5 to 61 fermions held together by a Gaussian well in two dimensions

N identical fermions move in the two-dimensional continuum at zero total momentum, with H = Σpᵢ²/2m + Σv(rᵢⱼ) over all pairs and v(r) = −8 exp(−r²). Units are ħ = m = 1. They have three spin states. Bound the bottom E of the spectrum when these hold 2 + 2 + 1, 4 + 3 + 3, 9 + 9 + 9 or 21 + 20 + 20 particles.

Bounds are rounded outwards (lower ones down, upper ones up), with each boson energy in the summary rounded up. Gaps come from the printed numbers.

Pairs. At zero total momentum H is the sum over pairs of ap² + v with a = 2/N (Hall–Post), so an even pair is above that operator's lowest even level, and an odd pair above its lowest odd one (0 if there is none). Even pairs outnumber odd ones by at most Σ(column − row) over the Young diagram whose columns are the spin populations.
Stars. H is also half the sum, over each choice of a central particle, of the others moving independently around it in ap² + v with a = 1/(N − 1) (Lévy-Leblond). They must fill its levels by Pauli's rule. Let Fₙ be the sum of the lowest n states; labels such as 1p count the levels within a partial wave. A spin state with n particles then contributes [(N − n)Fₙ + nFₙ₋₁]/2.
Upper bounds come from determinants of oscillator orbitals, the lowest being exp(−r²/2s), filled in the order x, y, xx, xy, …. With Q quanta, their internal kinetic energy is (Q + (N − 1))/2s, and their potential energy is a sum of Talmi integrals Iₖ, the means of v in the densities r²ᵏ exp(−r²/2s). As v is concave in r², any tangent α + λr² lies above it, and that solvable problem bounds E from the same side (envelope theory).

N = 2 + 2 + 1. At a = 2/5 the even and odd levels are at least −4.834 and −2.148. The diagram gives 2, so at least 4 of the 10 pairs are odd, and E ≥ 6 × (−4.834) + 4 × (−2.148) ≥ −37.60. At a = 1/4 the lowest states are at or above −5.428 (1s) and −3.141 (1p ×2), so E ≥ 3 F₂ + 4 F₁ = 3 × (−8.569) + 4 × (−5.428) ≥ −47.42. The determinant has Q = 2 and ⟨H⟩ = 3/s + (23/4)I₀ + (7/2)I₁ + (3/4)I₂. At s = 0.164, I₀, I₁, … ≈ −6.0241, −4.5362, −3.4158, so ⟨H⟩ ≈ 18.293 − 53.077 and E ≤ −34.78. The tangent at r = 0.642 has α ≈ −7.4813 and λ ≈ 5.2977, so E ≤ 10α + 6√(10λ) ≤ −31.14.

N = 4 + 3 + 3. At a = 1/5 the even and odd levels are at least −5.675 and −3.574. The diagram gives −3, so at least 24 of the 45 pairs are odd, and E ≥ 21 × (−5.675) + 24 × (−3.574) ≥ −205.0. At a = 1/9 the lowest states are at or above −6.228 (1s), −4.576 (1p ×2) and −3.171 (2s), so E ≥ 3 F₄ + 9 F₃ + 3 F₂ = 3 × (−18.551) + 9 × (−15.380) + 3 × (−10.804) ≥ −226.5. The determinant has Q = 8 and ⟨H⟩ = 8.5/s + 17I₀ + (41/2)I₁ + 3I₂ + (9/2)I₃. At s = 0.109, I₀, I₁, … ≈ −6.5681, −5.3926, −4.4274, −3.6350, so ⟨H⟩ ≈ 78.0 − 251.8 and E ≤ −173.8. The tangent at r = 0.598 has α ≈ −7.596 and λ ≈ 5.595, so E ≤ 45α + 17√(20λ) ≤ −161.9.

N = 9 + 9 + 9. At a = 2/27 the even and odd levels are at least −6.536 and −5.150. The diagram gives −81, so at least 216 of the 351 pairs are odd, and E ≥ 135 × (−6.536) + 216 × (−5.150) ≥ −1995. At a = 1/26 the lowest states are at or above −6.930 (1s), −5.900 (1p ×2), −4.951 (2s), −4.911 (1d ×2), −4.047 (2p ×2) and −3.967 (1f ×2), so E ≥ 27 F₉ + 13.5 F₈ = 27 × (−45.564) + 13.5 × (−41.597) ≥ −1792. The determinant has Q = 51 and ⟨H⟩ = 38.5/s + ⟨V⟩. At s = 0.0649, ⟨H⟩ ≈ 593.2 − 2004.7 and E ≤ −1411. The tangent at r = 0.581 has α ≈ −7.6349 and λ ≈ 5.7081, so E ≤ 351α + 77√(54λ) ≤ −1327.

N = 21 + 20 + 20. At a = 2/61 the even and odd levels are at least −7.009 and −6.052. The diagram gives −530, so at least 1180 of the 1830 pairs are odd, and E ≥ 650 × (−7.009) + 1180 × (−6.052) ≥ −11698. At a = 1/60 the lowest states are at or above −7.287 (1s), −6.591 (1p ×2), −5.929 (2s), −5.912 (1d ×2), −5.285 (2p ×2), −5.251 (1f ×2), −4.678 (3s), −4.661 (2d ×2), −4.609 (1g ×2), −4.090 (3p ×2), −4.056 (2f ×2) and −3.987 (1h ×2), so E ≥ 20 F₂₁ + 51.5 F₂₀ + 20 F₁₉ = 20 × (−106.778) + 51.5 × (−102.791) + 20 × (−98.804) ≥ −9406. The determinant has Q = 200 and ⟨H⟩ = 130/s + ⟨V⟩. At s = 0.0428, ⟨H⟩ ≈ 3037.4 − 10563.9 and E ≤ −7526. The tangent at r = 0.571 has α ≈ −7.657 and λ ≈ 5.774, so E ≤ 1830α + 260√(122λ) ≤ −7111.

Summary. The first bound puts every pair in the even level. The gap is between the best lower bound and the upper one, relative to the size of the lower bound.
N | no Pauli rule | parity | stars | upper bound | gap
2 + 2 + 1 | −48.34 | −37.60 | −47.42 | −34.78 | 7.5% (parity)
4 + 3 + 3 | −255.4 | −205.0 | −226.5 | −173.8 | 15% (parity)
9 + 9 + 9 | −2295 | −1995 | −1792 | −1411 | 21% (stars)
21 + 20 + 20 | −12827 | −11698 | −9406 | −7526 | 20% (stars)
Subtracting the energy of a Gaussian state of as many bosons proves that antisymmetry costs at least −37.60 + 48.22 = 10.62 for N = 5, −205.0 + 255.1 = 50.1 for N = 10, −1792 + 2293 = 501 for N = 27 and −9406 + 12825 = 3419 for N = 61.